Is the ground state in a magnetic field rotationally symmetric?

(a) A particle in the plane has H = −∇² − BL + B²r²/4 + v, with L its angular momentum, B = 1 and v = 2r⁴ − 4r². Let E(m) be its lowest energy with L = m. Without a field the ground state has m = 0. Prove or refute that it still has.
(b) As in (a), with v = 4r⁴ − 4r².

Bounds are rounded outwards (lower ones down, upper ones up). Differences and percentages come from the rounded numbers as printed.

(a) For ψ = rᵐe^(imθ)f(r) with m ≥ 0, f is a radial function in 2m + 2 dimensions with V = v + B²r²/4 − mB, and E(−m) = E(m) + 2mB.

For m = 0, V = 2r⁴ − 15r²/4. The state ψ = e^(−ar²/2) has ⟨rⁿ⁺²⟩/⟨rⁿ⟩ = (n + 2)/(2a), and kinetic energy a. So ⟨H⟩ = a + 4/a² − 15/(4a), which has a minimum near a = 1.40, and a = 3/2 gives E(0) ≤ 3/2 + 16/9 − 5/2 = 7/9 < 0.78.

For m = 1, V = 2r⁴ − 15r²/4 − 1. For real W(r), integrating ‖f′ + Wf‖² by parts gives H = A†A + U, with A = d/dr + W and U = V + div W − W², where div W = W′ + 3W/r (it is enough to treat f that vanish near r = 0). As A†A ≥ 0, E(1) ≥ inf U, and a number lies under U if the difference can be written with no negative term. With W = kr² + br + a, U = (2 − k²)r⁴ − 2bkr³ − (2ak + b² + 15/4)r² + (5k − 2ab)r − a² + 4b − 1 + 3a/r, and inf U is largest near a = 0.357, b = −0.422 and k = 1.41. For W = 7r²/5 − 2r/5 + 7/20,
  div W = 7r − 8/5 + 21/(20r) and W² = 49r⁴/25 − 28r³/25 + 57r²/50 − 7r/25 + 49/400
  U = r⁴/25 + 28r³/25 − 489r²/100 + 182r/25 − 1089/400 + 21/(20r)
  r(U − 1337/720) = r⁵/25 + 28r⁴/25 − 489r³/100 + 182r²/25 − 8243r/1800 + 21/20 = (r − 4/3)²[(28561/23625)(r − 945/1352)² + r³/25 + 419r²/23625] + 17r²/8640 ≥ 0
so E(1) ≥ 1337/720 > 1.85.

With the same W, each further unit of m adds 2W/r − B = 14r/5 − 9/5 + 7/(10r) to U, and 14r²/5 − 9r/5 + 7/10 = (14/5)(r − 1/2)² + r ≥ 0. So the bound holds for every m ≥ 1, and the claim is true here.

Uncertified, the levels for m = 0 to 2 are 0.539, 1.901 and 4.139. The proved E(1) − E(0) ≥ 1.85 − 0.78 = 1.07 is 79% of the numerical difference.

(b) For m = 0, V = 4r⁴ − 15r²/4. The state ψ = e^(−ar²/2) has ⟨rⁿ⁺²⟩/⟨rⁿ⟩ = (n + 2)/(2a), and kinetic energy a. So ⟨H⟩ = a + 8/a² − 15/(4a), which has a minimum near a = 2.03, and a = 2 gives E(0) ≤ 2 + 2 − 15/8 = 17/8 < 2.13.

For m = 1, V = 4r⁴ − 15r²/4 − 1. With W = ar, U = 4r⁴ − (a² + 15/4)r² + 4a − 1, and inf U is largest near a = 2.03. For W = 2r,
  div W = 8 and W² = 4r²
  U = 4r⁴ − 31r²/4 + 7
  U − 19/6 = 4r⁴ − 31r²/4 + 23/6 = 4(r² − 31/32)² + 61/768 ≥ 0
so E(1) ≥ 19/6 > 3.16.

With the same W, each further unit of m adds 2W/r − B = 3 to U. So the bound holds for every m ≥ 1, and the claim is true here.

Uncertified, the levels for m = 0 to 2 are 1.973, 4.652 and 8.300. The proved E(1) − E(0) ≥ 3.16 − 2.13 = 1.03 is 38% of the numerical difference.